Bounds on the addition energy of a 12-site piece of the triangular lattice in the Hubbard model

The sites, with one orbital each, lie on a triangular grid:

         1
   2   3
 4       5   6   7
   8   9      10
11  12

The 15 nearest-neighbour bonds are 2–3, 5–6–7, 8–9, 11–12, 1–3, 2–4, 3–5, 4–8, 5–9, 6–10, 7–10, 8–11, 8–12 and 9–12. The Hamiltonian is H = −Σ tᵢⱼhᵢⱼ + U Σ nᵢ↑nᵢ↓, where hᵢⱼ = Σσ (c†ᵢσ cⱼσ + h.c.) hops along a bond. The hopping tᵢⱼ is 1.5 on 8–12, and 1 on the other bonds, with U = 6.

E(N) is the lowest energy of this finite lattice model with N electrons and any spin. We bound Δ = E(7) + E(5) − 2E(6).

Bounds are rounded outwards (lower ones down, upper ones up). Differences and percentages come from the printed numbers.

The one-electron levels are −3.1047, −2.2621, −1.7339, −1.0375, −0.4451, 0.2583, 0.5692, 1, 1.2375, 1.3977, 1.8401 and 2.2807, so six free electrons close a shell below a gap of 0.6964. Site by site, the frontier orbitals are (0.33, 0.46, 0.58, 0.22, 0.21, −0.21, −0.29, −0.08, −0.01, −0.29, −0.13, −0.15) at −1.7339 and (0.10, −0.44, 0.11, −0.56, 0.45, −0.01, −0.23, −0.15, 0.36, −0.23, −0.07, 0.08) at −1.0375.

energy | N = 5 | N = 6 | N = 7 | second difference
free electrons | −12.4675 | −14.2014 | −15.2389 | 0.6964
least interaction energy | 0 | 0 | 0 | 0
best determinant found (upper bounds) | −9.595 | −10.025 | −9.961 | 0.494
Lanczos vector (upper bounds) | −10.578 | −11.457 | −11.786 | 0.550

The Lanczos vectors have spins 1/2, 0 and 1/2. To prove Δ > 0, lower bounds on E(5) and E(7) must add up to more than 2×(−11.457) = −22.914. For each N we minimize ⟨H⟩ over moments for which ⟨A†B⟩ is a positive semidefinite matrix and ⟨A†(Σnᵢ − N)⟩ = 0, averaging over the symmetry (7↔10), and verify the dual solution in interval arithmetic. For N = 5 and 7 every multiplet has a member with total Sᶻ = ½, so that is fixed too. Rung 0 draws A and B from 1, cᵢσ, nᵢ, nᵢ↑nᵢ↓, cᵢ↑cᵢ↓ and the spins Sᵢ, and each later rung adds a family, all together with adjoints, spin-rotated images and i ↔ j.

rung | added | most moments | seconds | E(5) ≥ | E(6) ≥ | E(7) ≥ | Δ ≥ | Δ ≤
0 | – | 758 | 0.8 | −12.468 | −14.202 | −15.239 | −4.793 | 6.040
1 | nᵢ↓cᵢ↑ on the 12 sites | 1092 | 1.4 | −11.421 | −12.552 | −12.911 | −1.418 | 2.740
2 | Sᶻᵢcⱼ↑ + S⁻ᵢcⱼ↓ on the 15 bonds | 2756 | 19 | −10.818 | −11.754 | −12.088 | 0.008 | 1.144

Rung 2 is the first to prove Δ > 0. By the last, six electrons are favoured over both 5 and 7 for every chemical potential between −11.457 + 10.818 = −0.639 and −12.088 + 11.457 = −0.631. The last brackets on the three energies are 0.240, 0.297 and 0.302 wide, which makes that on Δ 1.136 wide, or 207% of the trial states' |Δ|.

Rung 2 gives these bounds when it is told less about the sector.

rung 2 with | E(5) ≥ | E(6) ≥ | E(7) ≥ | Δ ≥ | Δ ≤
no condition on Sᶻ | −10.872 | −11.754 | −12.130 | −0.088 | 1.144
only ⟨Σnᵢ⟩ = N | −10.872 | −11.755 | −12.130 | −0.088 | 1.146

These are some of the last rung's uncertified moments, with the symmetry-averaged trial states' in brackets.

moment | N = 5 | N = 6 | N = 7
⟨n₁⟩ | 0.181 (0.169) | 0.307 (0.361) | 0.519 (0.505)
⟨n₂⟩ | 0.393 (0.354) | 0.529 (0.552) | 0.581 (0.564)
⟨n₃⟩ | 0.484 (0.462) | 0.577 (0.599) | 0.642 (0.656)
⟨n₄⟩ | 0.299 (0.241) | 0.434 (0.384) | 0.592 (0.567)
⟨n₅⟩ | 0.426 (0.425) | 0.520 (0.445) | 0.630 (0.617)
⟨n₆⟩ | 0.506 (0.547) | 0.591 (0.610) | 0.648 (0.666)
⟨n₇⟩ | 0.428 (0.452) | 0.522 (0.531) | 0.604 (0.641)
Σ⟨nᵢ↑nᵢ↓⟩ | 0.119 (0.159) | 0.178 (0.221) | 0.240 (0.283)

Around other electron numbers, rung 2 gives:

N | E(N) ≥ | E(N) ≤ | Δ ≥ | trial Δ | Δ ≤
2 | −5.673 | −5.606 | – | – | –
3 | −7.775 | −7.671 | 0.129 | 0.380 | 0.588
4 | −9.540 | −9.356 | 0.119 | 0.463 | 0.831
5 | −10.818 | −10.578 | −0.138 | 0.343 | 0.823
6 | −11.754 | −11.457 | 0.008 | 0.550 | 1.144
7 | −12.088 | −11.786 | −0.196 | 0.559 | 1.163
8 | −12.014 | −11.556 | −0.453 | 0.335 | 1.251
9 | −11.477 | −10.991 | −0.530 | 0.489 | 1.461
10 | −10.498 | −9.937 | – | – | –